He⁺ in an anisotropic trap, m = 1: a short moment bootstrap, with its complete proof

An electron moves at distance r from a charge 2 fixed at the origin, and at distance ρ from the z axis. A harmonic trap centred on the origin has frequency 10 along z and 3 across. E is the lowest level with angular momentum 1 about the z axis. In atomic units
  H = −∇²/2 + V, with V = −2/r + 9ρ²/2 + 50z².
A large variational calculation gives a computed E, which guides the searches but is not used in the proofs. The task is to bound E from both sides without a basis set, by a proof that can be checked by hand.

The configurations are 0 ≤ ρ ≤ r, and V = −2/r + 50r² − 91ρ²/2. The lowest state is unique and has no nodes beyond those that its symmetry forces, so it is χ times a function of r and ρ, where χ = x + iy. As ∇²χ = 0, ∇²(χf) = χΔf, where Δf = ∇²f + 2∇χ·∇f/χ. Then
  |∇r|² = 1, |∇ρ|² = 1, ∇r·∇ρ = ρ/r, Δr = 4/r, Δρ = 3/ρ.

Let ψ be the lowest state, ⟨X⟩ the mean of X with weight |ψ|², and g = ∇ ln(ψ/χ). For any function f, ⟨f(H − E)⟩ = 0, which after integrating by parts reads
  ⟨f|g|²/2 + f(V − E) − Δf/4⟩ = 0.
For any vector field Y, integrating by parts gives
  ⟨Y·g + div Y/2⟩ = 0,
where div includes the weight |χ|², so that div(h∇v) = ∇h·∇v + hΔv. Here Y and ∇f must stay bounded near the charges, have no jumps, and grow at most like a power, so that no boundary term is left. The bootstrap keeps a few of these identities, forgets that they come from a wave function, and allows any probability distribution of the configuration and of g that satisfies them. The bound is the lowest energy of any allowed distribution. An identity that this distribution already satisfies can't improve it alone. One that it violates may not either, if other distributions tie with it. To prove a bound, add the identities with multipliers, so that f and Y become sums, and κ multiplies the virial theorem, ⟨|g|²/2 − V′/2⟩ = 0, where V′ is the derivative of V with respect to a dilation, which multiplies each term by its degree in length. Completing the square in g gives
  ⟨f(V − E) − κV′/2 − Δf/4 + div Y/2 − |Y|²/(2(f + κ))⟩ ≤ 0, provided that f ≥ 0 and f + κ ≥ 0.
So if the function in these brackets is nowhere negative with E₀ in place of E, then (E − E₀)⟨f⟩ ≥ 0, and E ≥ E₀. “Proved” means that this was verified rigorously for all configurations by Bernstein subdivision. Proved bounds are rounded outwards. Limits are for ε → 0⁺, and a vanishing probability can still add to a mean that is large there. The distributions are rounded, so they meet even the kept identities only to within about 3% of their terms.

Each round scans a list of 11 simple identities for single additions, taking each f with its matching Y. It also looks for groups, by adding all the identities up to some degree and, if they gain, dropping the least useful in turn. It sets aside additions that gain too little, are numerically doubtful, or would bring more than 6 new identities or 9 in all. Of the rest it keeps the one with the largest estimate of ln(old gap/new gap)/(n + 1), even if another has a better bound. Here n is the number of identities added, and the gap is to the computed E. Any other additions shown are picked afterwards, and only if their bounds are worse and don't nearly tie.

Start with (1) and (2):
  (1) f = 1: ⟨|g|²⟩/2 − 2⟨1/r⟩ + 50⟨r²⟩ − 91⟨ρ²⟩/2 − E = 0.
  (2) Y = ∇r: ⟨∇r·g⟩ + 2⟨1/r⟩ = 0.
With f = 1 and Y = 3∇r, E ≥ 3.3 is proved.

Round 1. Some of the candidate identities:
  (3) Y = r∇r: ⟨r∇r·g⟩ + 5/2 = 0.
  (4) Y = ρ∇ρ: ⟨ρ∇ρ·g⟩ + 2 = 0.
  (5) The virial theorem, from ⟨[H, G]⟩ = 0 for the generator G of dilations: ⟨|g|²⟩/2 − ⟨1/r⟩ − 50⟨r²⟩ + 91⟨ρ²⟩/2 = 0.
  (6) f = r: ⟨r|g|²⟩/2 − ⟨1/r⟩ − 2 + 50⟨r³⟩ − 91⟨rρ²⟩/2 − E⟨r⟩ = 0.
  (7) f = r²: ⟨r²|g|²⟩/2 − 5/2 − 2⟨r⟩ + 50⟨r⁴⟩ − 91⟨r²ρ²⟩/2 − E⟨r²⟩ = 0.
  (8) Y = r²∇r: ⟨r²∇r·g⟩ + 3⟨r⟩ = 0.
Adding identities to those kept so far would give (computed):
  (3): E ≥ 4.6
  (4): no gain (meaning under about 1% of what is left to gain)
  (5): no gain
  (3) and (6): E ≥ 4.6
  (7) and (8): E ≥ 4.6
  (3) and (4): E ≥ 7.6
Keep (3) and (4). The optimum is near f = 1 and Y = (1.04 + 8.46r)∇r − 5.97ρ∇ρ.
The search goes on, and adds identities in two more rounds. A short proof is then sought for each round in turn, from the last back, and this is the latest round that gives one. The best bound proved along the way, by Bernstein subdivision, is E ≥ 7.923, with f = 1 + 0.186r² − 0.12ρ² and Y = (1.021 + 8.16r + 3r² − 1.3ρ²)∇r + (−5.929ρ − 1.14rρ)∇ρ.

For a short proof, settle for E₀ = 7.5. Try larger and larger scales for the multipliers, rounding them to whole numbers one at a time and optimizing the rest again. The shortest proof found has f = 7 and Y = (7 + 60r)∇r − 42ρ∇ρ. Then
  Δf = 0
  div Y = 28/r + 132
  |Y|² = (7 + 60r)² − 84ρ²(7 + 60r)/r + 1764ρ²
  U = f(V − E₀) − Δf/4 + div Y/2 = 13.5 + 350r² − 318.5ρ²
No term of f is negative, so it remains to show that 2fU ≥ |Y|². Multiply by D = r, which is positive:
  2DU = 27r + 700r³ − 637rρ²
  D|Y|² = 49r + 840r² − 588ρ² + 3600r³ − 3276rρ²
  N = D(2fU − |Y|²) = 140r − 840r² + 588ρ² + 1300r³ − 1183rρ²
Put ρ = rv, with r ≥ 0 and 0 ≤ v ≤ 1. Then
  N = rN₁
  N₁ = 140 − 840r + 1300r² + 588rv² − 1183r²v²
    Its terms come closest to cancelling near r = 1.1, v² = 1, so try simple squares, including some that are small there, and choose among them by linear programming:
    = 140(1 − 3r)²(1 − v²) + 2v²(7 − 6r)² + 42v²(1 − r)² + 37r²(1 − v²) + 3r²
In the final forms, every term is a product of squares and of factors that are nonnegative in the allowed ranges, so N ≥ 0 everywhere, and E ≥ 7.5.

For an upper bound, try ψ = χP exp(−S), with S = αr and P a polynomial. With the parameters optimized (computed), a constant polynomial gives 10.370. Add up to three more terms, one at a time, for as long as each closes at least 5% of the gap to the computed E and leaves the working short.
For the first of them, eight candidates are tried. The best, and a few of those that do clearly worse, would give:
  r³: 9.528
  rρ²: 8.521
  ρ⁴: 8.782
Keep rρ².
The other seven are tried for the next term, and are listed in the same way:
  r⁴: 8.403
  r: 8.415
  r²: 8.474
Keep r⁴.
The other six are tried for the next term, and are listed in the same way:
  ρ²: 8.331
  r² − ρ²: 8.256
  ρ⁴: 8.399
  r: 8.220
Keep r.

Take S = 13r/2 and P = 1 + 50rρ² − 17r⁴ + 6r. By the variational principle E ≤ ⟨WP² + |∇P|²/2⟩/⟨P²⟩, where ⟨X⟩ is now the mean of X with weight |χ|² exp(−2S). Here
  W = V + ΔS/2 − |∇S|²/2 = 11/r − 169/8 + 50r² − 91ρ²/2
  P² = 1 + 12r + 36r² + 100rρ² − 34r⁴ + 600r²ρ² − 204r⁵ + 2500r²ρ⁴ − 1700r⁵ρ² + 289r⁸
  |∇P|²/2 = 18 + 900ρ² − 408r³ + 5000r²ρ² + 6250ρ⁴ − 10200r³ρ² + 2312r⁶
Averaged over directions with weight |χ|², ρ² → 4r²/5, ρ⁴ → 24r⁴/35 and ρ⁶ → 64r⁶/105. The radial integral has the weight r⁴, with r from 0 to ∞. Every integrand is then a polynomial times an exponential, and ∫rⁿ exp(−kr) = n!/kⁿ⁺¹.
With the exact means, ⟨P²⟩ ≈ 62.303 and ⟨WP² + |∇P|²/2⟩ ≈ 513.29, which proves E ≤ 8.239.

Together, 7.5 ≤ E ≤ 8.239, a window of 0.739.